¹⁸⁷Pb in the i13/2–p3/2–f5/2–p1/2 shell model with a surface delta force

¹⁸⁷Pb is modelled as five neutrons outside an inert ¹⁸²Pb core, in the finite basis of the orbits 0i13/2, 2p3/2, 1f5/2 and 2p1/2 at ε = 0, 0.7, 1 and 1.6 MeV. They interact only through the surface delta force −4πA δ(Ω₁₂), with all radial integrals set to 1 and A = 0.1 MeV. Bound the ground-state energy E, the lowest of 3,998 levels.

Bounds are rounded outwards (lower ones down, upper ones up). Gaps come from the printed numbers, and each set of other percentages is rounded to sum to 100%, counting any unlisted rest.

Some diagonal elements of the interaction V, in MeV:
i13/2–i13/2, J = 0, 2, 4, 6, 8, 10, 12: −0.70, −0.17, −0.09, −0.06, −0.04, −0.03, −0.02
i13/2–p3/2, J = 5…8: −0.18, 0, −0.06, 0
i13/2–f5/2, J = 4…9: 0, −0.03, 0, −0.06, 0, −0.16
p3/2–p3/2, J = 0, 2: −0.20, −0.04
p3/2–f5/2, J = 1…4: 0, −0.03, 0, −0.11
f5/2–f5/2, J = 0, 2, 4: −0.30, −0.07, −0.03
Between J = 0 pairs in i13/2, p3/2, f5/2, p1/2, V ≈ [−0.70, −0.37, −0.46, −0.26; −0.37, −0.20, −0.24, −0.14; −0.46, −0.24, −0.30, −0.17; −0.26, −0.14, −0.17, −0.10].

Average over all determinants of (i13/2)⁵. Pair counts times means of the unrounded V are 10·(−0.0538) for i13/2–i13/2. With Σε = 0, this centroid gives E ≤ −0.53.

H is the sum over 10 pairs of V + (ε₁ + ε₂)/4, whose lowest eigenvalues are at least −1.118 (J = 0⁺), −0.295 (J = 2⁺), −0.125 (J = 4⁺) and −0.061 (J = 6⁺). So E ≥ 10·(−1.118) ≥ −11.18. By Sasaki's bound one pair state holds at most (5 − 1)/2 = 2 pairs, so filling the multiplets gives E ≥ 2·(−1.118) + 8·(−0.295) ≥ −4.60.

Minimizing ⟨H⟩ over two-body density matrices that obey necessary conditions gives a lower bound. Coupled to good angular momentum, the matrix has 67 entries. D, Q and G require ⟨O†O⟩ ≥ 0 for O = aa, a†a† and a†a, and T1 and T2 require ⟨O†O + OO†⟩ ≥ 0 for a†a†a† and a†a†a, in blocks labelled by the rank and parity of O. Where a row's optimum clearly violates a block not yet imposed, one is named.
conditions | blocks, largest size | E ≥ | gap | violated eigenvalue | time
D | 15, 6 | −11.18 | 795% | G(1⁺): −0.76 | 30 ms
DQ | 30, 6 | −11.18 | 795% | G(1⁺): −0.76 | 60 ms
DG | 35, 9 | −2.21 | 41% | T2(15/2⁺): −0.0052 | 0.1 s
DQG | 50, 9 | −2.21 | 41% | T2(15/2⁺): −0.0052 | 0.1 s
+T1 | 80, 16 | −2.21 | 41% | T2(15/2⁺): −0.0052 | 0.3 s
+T2 | 115, 50 | −2.20 | 40% | – | 2 s
From above, Hartree–Fock (0.2 s) gives −0.80 and diagonalization in the better parity sector (1,952 states, 60 ms) gives −1.72. So −2.20 ≤ E ≤ −1.72 MeV, with the lower bound from the +T2 row, whose own certificate isn't printed. Gaps to that upper bound are shares of 1.19 MeV, the trial state's gain below the centroid.

In the trial state, the DQG certificate's squares make up its gap of 0.49 MeV (G 98%, D 2%). Of its 20 G blocks, these matter most. Listed, from unrounded values, are the lowest eigenvalue at the DQ optimum, the MeV lost if the block is dropped, its squares' value in the trial state, and the main transitions in its leading square.
block | eigenvalue | loss | value | transitions
(9⁺) | −0.76 | 0.087 | 0.04 | 100% i13/2→i13/2
(1⁺) | −0.76 | 0.062 | 0.08 | 36% f5/2→f5/2, 19% f5/2→p3/2, 11% p3/2→f5/2
(3⁺) | −0.76 | 0.027 | 0.12 | 31% p1/2→f5/2, 28% f5/2→f5/2, 15% f5/2→p1/2

The orbits' occupations (uncertified), and the number of pairs in the fullest J = 0 state, with I the total spin:
optimum | i13/2 | p3/2 | f5/2 | p1/2 | pairs | ⟨I²⟩
DQ | 3.52 | 0.58 | 0.72 | 0.17 | 10.00 | −541.3
DQG | 4.57 | 0.21 | 0.19 | 0.03 | 2.04 | 0.0
+T1 | 4.57 | 0.21 | 0.19 | 0.03 | 2.04 | 0.0
+T2 | 4.58 | 0.20 | 0.19 | 0.03 | 2.04 | 0.1
Hartree–Fock | 5.00 | 0 | 0 | 0 | 0.28 | 46.0
diagonalization | 4.68 | 0.16 | 0.14 | 0.02 | 1.49 | 48.8
The +T2 optimum is still no state, as an odd number of nucleons has ⟨I²⟩ ≥ 3/4.

With ⟨H⟩ ≤ −1.72 added, the last rung proves that the lowest state has, on average, 3.42 to 5.00 nucleons in i13/2, 0.00 to 1.18 in p3/2, 0.00 to 1.03 in f5/2 and 0.00 to 0.44 in p1/2.